Symmetry sectors of the spin-1/2 XXZ model on a sawtooth ring of three triangles

The bonds ⟨ij⟩ are 1–2, 1–3, 1–5, 1–6, 2–3, 3–4, 3–5, 4–5, 5–6. H = Σ J [SᵢˣSⱼˣ + SᵢʸSⱼʸ + Δ SᵢᶻSⱼᶻ], in the sector whose total Sᶻ is N below its maximum. Enclose the lowest eigenvalue E₀, and find its symmetry, for
  (a) N = 3; J = 4 on 1–3, 1–5, 3–5 and 8 elsewhere; Δ = 3
  (b) N = 3; J = 4; Δ = 3

Bounds are rounded outwards (lower ones down, upper ones up).

(a) Split the 20 states by their signs under the site swap (1 3)(4 6) and ↑ ↔ ↓. In a sector, the amplitudes of a few configurations fix the rest, and each row below gives Hψ at one of them.

Sector (+ +), on ↓↓↓↑↑↑, ↓↓↑↓↑↑, ↓↓↑↑↓↑, ↓↓↑↑↑↓, ↓↑↓↓↑↑, ↓↑↓↑↓↑: [[9, 8, 4, 0, 0, 0], [4, −15, 4, 2, 6, 4], [2, 4, −13, 4, 4, 4], [0, 2, 4, 9, 6, 0], [0, 6, 4, 6, −15, 4], [0, 8, 8, 0, 8, −27]]. Its characteristic polynomial is x⁶ + 52x⁵ + 337x⁴ − 15432x³ − 146949x² + 1182996x + 8310195 = (x + 17)(x² + 12x − 213)(x³ + 23x² − 321x − 2295). At x = −31 − u, x³ + 23x² − 321x − 2295 is −(u³ + 70u² + 1136u + 32), which has no zero for u ≥ 0, and at x = −30.9 it has the other sign, 80.901. The factor x² + 12x − 213 first vanishes at −6 − √249 ≈ −21.78 and x + 17 vanishes at −17. So the lowest root lies between −31 and −30.9.

Sector (+ −), on ↓↓↓↑↑↑, ↓↓↑↓↑↑, ↓↓↑↑↓↑, ↓↓↑↑↑↓, ↓↑↓↓↑↑, ↓↑↓↑↓↑: [[9, 8, 4, 0, 0, 0], [4, −15, 4, 2, 2, −4], [2, 4, −13, 4, −4, 4], [0, 2, 4, 9, 2, 0], [0, 2, −4, 2, −15, 4], [0, −8, 8, 0, 8, −27]]. Its polynomial is x⁶ + 52x⁵ + 401x⁴ − 11080x³ − 127877x² + 558100x + 7506675 = (x³ + 39x² + 31x − 4455)(x³ + 13x² − 137x − 1685). At x = −34.32 − u, x³ + 39x² + 31x − 4455 is −(u³ + 63.96u² + 887.6272u + 6.52…), and at x = −34.31 it is about 2.35. At x = −15 − u, x³ + 13x² − 137x − 1685 is −(u³ + 32u² + 148u + 80). So the lowest root lies between −34.32 and −34.31.

Sector (− +), on ↓↓↑↓↑↑, ↓↓↑↑↓↑, ↓↓↑↑↑↓, ↓↑↓↓↑↑: [[−15, 4, −2, 2], [4, −17, 4, 4], [−2, 4, 9, −2], [2, 4, −2, −15]]. Each diagonal entry, less the sizes of the rest of its row, gives the start of a Gershgorin disc: −23, −29, 1, −23. So no level is below −29.

Sector (− −), on ↓↓↑↓↑↑, ↓↓↑↑↓↑, ↓↓↑↑↑↓, ↓↑↓↓↑↑: [[−15, 4, −2, 6], [4, −17, 4, −4], [−2, 4, 9, −6], [6, −4, −6, −15]]. Gershgorin's discs start at −27, −29, −3, −31. So no level is below −31.

So −34.32 ≤ E₀ ≤ −34.31, in sector (+ −). Every level of the other sectors is at least 3.31 higher. A bound from the fully symmetric sector alone would have been false.

(b) Split the 20 states by their signs under the site swap (1 3)(4 6) and ↑ ↔ ↓.

Sector (+ +), on ↓↓↓↑↑↑, ↓↓↑↓↑↑, ↓↓↑↑↓↑, ↓↓↑↑↑↓, ↓↑↓↓↑↑, ↓↑↓↑↓↑: [[3, 4, 4, 0, 0, 0], [2, −9, 2, 2, 4, 2], [2, 2, −7, 2, 2, 2], [0, 2, 2, 3, 4, 0], [0, 4, 2, 4, −9, 2], [0, 4, 4, 0, 4, −9]]. Its polynomial is x⁶ + 28x⁵ + 149x⁴ − 1576x³ − 12317x² + 15244x + 128007 = (x³ + 19x² + 43x − 431)(x³ + 9x² − 65x − 297). At x = −13.4 − u, x³ + 19x² + 43x − 431 is −(u³ + 21.2u² + 72.48u + 1.664), and at x = −13.3 it is 5.373. At x = −13 − u, x³ + 9x² − 65x − 297 is −(u³ + 30u² + 208u + 128). So the lowest root lies between −13.4 and −13.3.

Sector (+ −), on ↓↓↓↑↑↑, ↓↓↑↓↑↑, ↓↓↑↑↓↑, ↓↓↑↑↑↓, ↓↑↓↓↑↑, ↓↑↓↑↓↑: [[3, 4, 4, 0, 0, 0], [2, −9, 2, 2, 0, −2], [2, 2, −7, 2, −2, 2], [0, 2, 2, 3, 0, 0], [0, 0, −2, 0, −9, 2], [0, −4, 4, 0, 4, −9]]. Its polynomial is x⁶ + 28x⁵ + 181x⁴ − 744x³ − 8349x² − 180x + 73575 = (x − 3)(x + 5)(x + 15)(x³ + 11x² − 21x − 327). At x = −10 − u, x³ + 11x² − 21x − 327 is −(u³ + 19u² + 59u + 17). The factor x + 15 vanishes at −15, x + 5 vanishes at −5 and x − 3 vanishes at 3. The lowest root is −15.

Sector (− +), on ↓↓↑↓↑↑, ↓↓↑↑↓↑, ↓↓↑↑↑↓, ↓↑↓↓↑↑: [[−9, 2, −2, 0], [2, −11, 2, 2], [−2, 2, 3, 0], [0, 2, 0, −9]]. Its polynomial is x⁴ + 26x³ + 176x² − 130x − 3017 = (x + 7)(x³ + 19x² + 43x − 431). At x = −13.4 − u, x³ + 19x² + 43x − 431 is −(u³ + 21.2u² + 72.48u + 1.664), and at x = −13.3 it is 5.373. The factor x + 7 vanishes at −7. So the lowest root lies between −13.4 and −13.3.

Sector (− −), on ↓↓↑↓↑↑, ↓↓↑↑↓↑, ↓↓↑↑↑↓, ↓↑↓↓↑↑: [[−9, 2, −2, 4], [2, −11, 2, −2], [−2, 2, 3, −4], [4, −2, −4, −9]]. Its polynomial is x⁴ + 26x³ + 144x² − 642x − 4905 = (x + 15)(x³ + 11x² − 21x − 327). At x = −10 − u, x³ + 11x² − 21x − 327 is −(u³ + 19u² + 59u + 17). The lowest root is −15.

So E₀ = −15, in sectors (+ −) and (− −). Every level of the other sectors is at least 1.60 higher. A bound from the fully symmetric sector alone would have been false.